The monomer–dimer gas on a two-dimensional net with coordination 4 and 6

The infinite net has sites A, B, C and D in each cell (r₁,r₂). The bonds are A–B, A–B(−1,0), A–C, A–C(0,−1), B–C, B–C(0,−1), B–D, B–D(0,−1), C–D, C–D(−1,0) and their translates, where a bare letter means cell 0. Dimers cover bonds, no two sharing a site, with activity z = 1. Bound the pressure p = lim (ln Z)/N per site.

Bounds are rounded outwards (lower ones down, upper ones up). Gaps and percentages come from the printed numbers.

By Heilmann–Lieb the matching polynomial's roots are real, with squares x ≤ 4(6 − 1) = 20. So p is the mean of g(x) = ½ ln(1 + x), whose derivatives alternate in sign. By Godsil, ⟨xᵏ⟩ counts closed walks of length 2k on the tree of self-avoiding paths.

From A or D, the paths of 1, 2, … steps number 4, 20, 72, 270, 988, and the closed walks of 2, 4, … steps 4, 4² + 4×5 = 36, 4³ + 2×4×20 + 4×5² + 72 = 396, then 4754 and 59924.
From B or C, the paths of 1, 2, … steps number 6, 22, 86, 312, 1138, and the closed walks of 2, 4, … steps 6, 6² + 4×3 + 2×5 = 58, 6³ + 2×6×22 + 4×3² + 2×5² + 86 = 652, then 7892 and 99836.
With four rings of 3 bonds per cell, the mean first departs from that on the tree of all non-reversing paths at k = 3: 530 − 6×4/4 = 524.

For k = 0, 1, …, the moments mₖ = ⟨xᵏ⟩ begin 1, 5, 47, 524, 6323, 79880, 1039994, 13832432. The means of (20 − x)xᵏ begin 15, 53, 416, 4157, 46580, 557606.

A Gauss, Radau or Lobatto rule replaces the spectrum by a few weighted nodes with the same moments up to order K, fixing none, one or both ends of x's range as nodes. The others are the roots of a polynomial that is orthogonal under the weight which vanishes at those ends. The rule integrates a Hermite interpolant of g, whose remainder has one sign, so rules with a node at 0 give lower bounds and the others upper bounds.
K = 1: Lobatto gives (3/4) g(0) + (1/4) g(20), so p ≥ 0.380.
   Gauss gives g(5), so p ≤ 0.896.
K = 2: Radau gives (22/47) g(0) + (25/47) g(47/5), so p ≥ 0.622.
   Radau gives (225/247) g(53/15) + (22/247) g(20) ≈ 0.68842 + 0.13559, so p ≤ 0.825.
K = 3: Lobatto gives 0.4124 g(0) + 0.5557 g(416/53) + 0.03191 g(20) ≈ 0 + 0.6058 + 0.0486, so p ≥ 0.654.
   Gauss, from the roots of 22x² − 289x + 411, gives 0.6585 g(1.623) + 0.3415 g(11.51) ≈ 0.3175 + 0.4314, so p ≤ 0.749.
K = 4: Radau, from the roots of x² − 17x + 55, gives (17/55) g(0) + 0.4505 g((17 − √69)/2) + 0.2404 g((17 + √69)/2) ≈ 0 + 0.3776 + 0.3142, so p ≥ 0.691.
   Radau, from the roots of 3431x² − 40307x + 47265, gives 0.60795 g(1.321) + 0.38066 g(10.43) + 0.011388 g(20) ≈ 0.256 + 0.464 + 0.017, so p ≤ 0.737.
K = 5: Lobatto, from the roots of 15755x² − 246476x + 698877, gives 0.2843 g(0) + 0.4347 g(3.720) + 0.2770 g(11.92) + 0.003998 g(20) ≈ 0 + 0.337 + 0.354 + 0.006, so p ≥ 0.697.
   Gauss, from the roots of 2329x³ − 48459x² + 244562x − 165633, gives 0.4884 g(0.7989) + 0.3322 g(6.679) + 0.1794 g(13.33) ≈ 0.143 + 0.339 + 0.239, so p ≤ 0.721.
K = 6: Radau, from the roots of 55211x³ − 1360821x² + 9402538x − 15589647, gives 0.2312 g(0) + 0.3711 g(2.426) + 0.2589 g(8.454) + 0.1388 g(13.77) ≈ 0 + 0.228 + 0.291 + 0.187, so p ≥ 0.706.
   Radau, from the roots of 1324669x³ − 25791859x² + 118303302x − 69820713, gives 0.45888 g(0.6904) + 0.32986 g(5.950) + 0.20986 g(12.83) + 0.0013990 g(20) ≈ 0.120 + 0.320 + 0.276 + 0.002, so p ≤ 0.718.

Gaps are relative to the last row's midpoint, p ≈ 0.711, and some odd K are skipped.
K | p ≥ | p ≤ | gap/p
6 | 0.706 | 0.718 | 1.7%
7 | 0.7075 | 0.7138 | 0.89%
8 | 0.7096 | 0.7131 | 0.49%
10 | 0.71068 | 0.71169 | 0.14%
12 | 0.71097 | 0.71129 | 0.045%
These rules and 12 exact moments took 1 s. The Mayer series begins 5/2 − 47/4 + 262/3 − 6323/8 ≈ −712.3, with growing terms. Over a range of z, K = 8 gives:
z | p ≥ | p ≤
1/4 | 0.338589 | 0.338633
1/2 | 0.50566 | 0.50619
1 | 0.7096 | 0.7131
2 | 0.943 | 0.957
4 | 1.197 | 1.232
10 | 1.552 | 1.636

The covered share of the sites is ρ = ⟨zx/(1 + zx)⟩. Its derivatives in x alternate too, and the rules without the top node are Padé approximants. These are the first few.
ρ ≤ 5z/(1 + 5z) ≤ 0.8334
ρ ≥ 25z/(5 + 47z) ≥ 0.4807
ρ ≤ (110z + 411z²)/(22 + 289z + 411z²) ≤ 0.7217
ρ ≥ (5z + 38z²)/(1 + 17z + 55z²) ≥ 0.5890
ρ ≤ (11645z + 132832z² + 165633z³)/(2329 + 48459z + 244562z² + 165633z³) ≤ 0.6728
K = 12 gives 0.6413 ≤ ρ ≤ 0.6434. The Bethe approximation, which ignores rings, gives p ≈ 0.7126, and that lies 0.18% of p above the upper bound.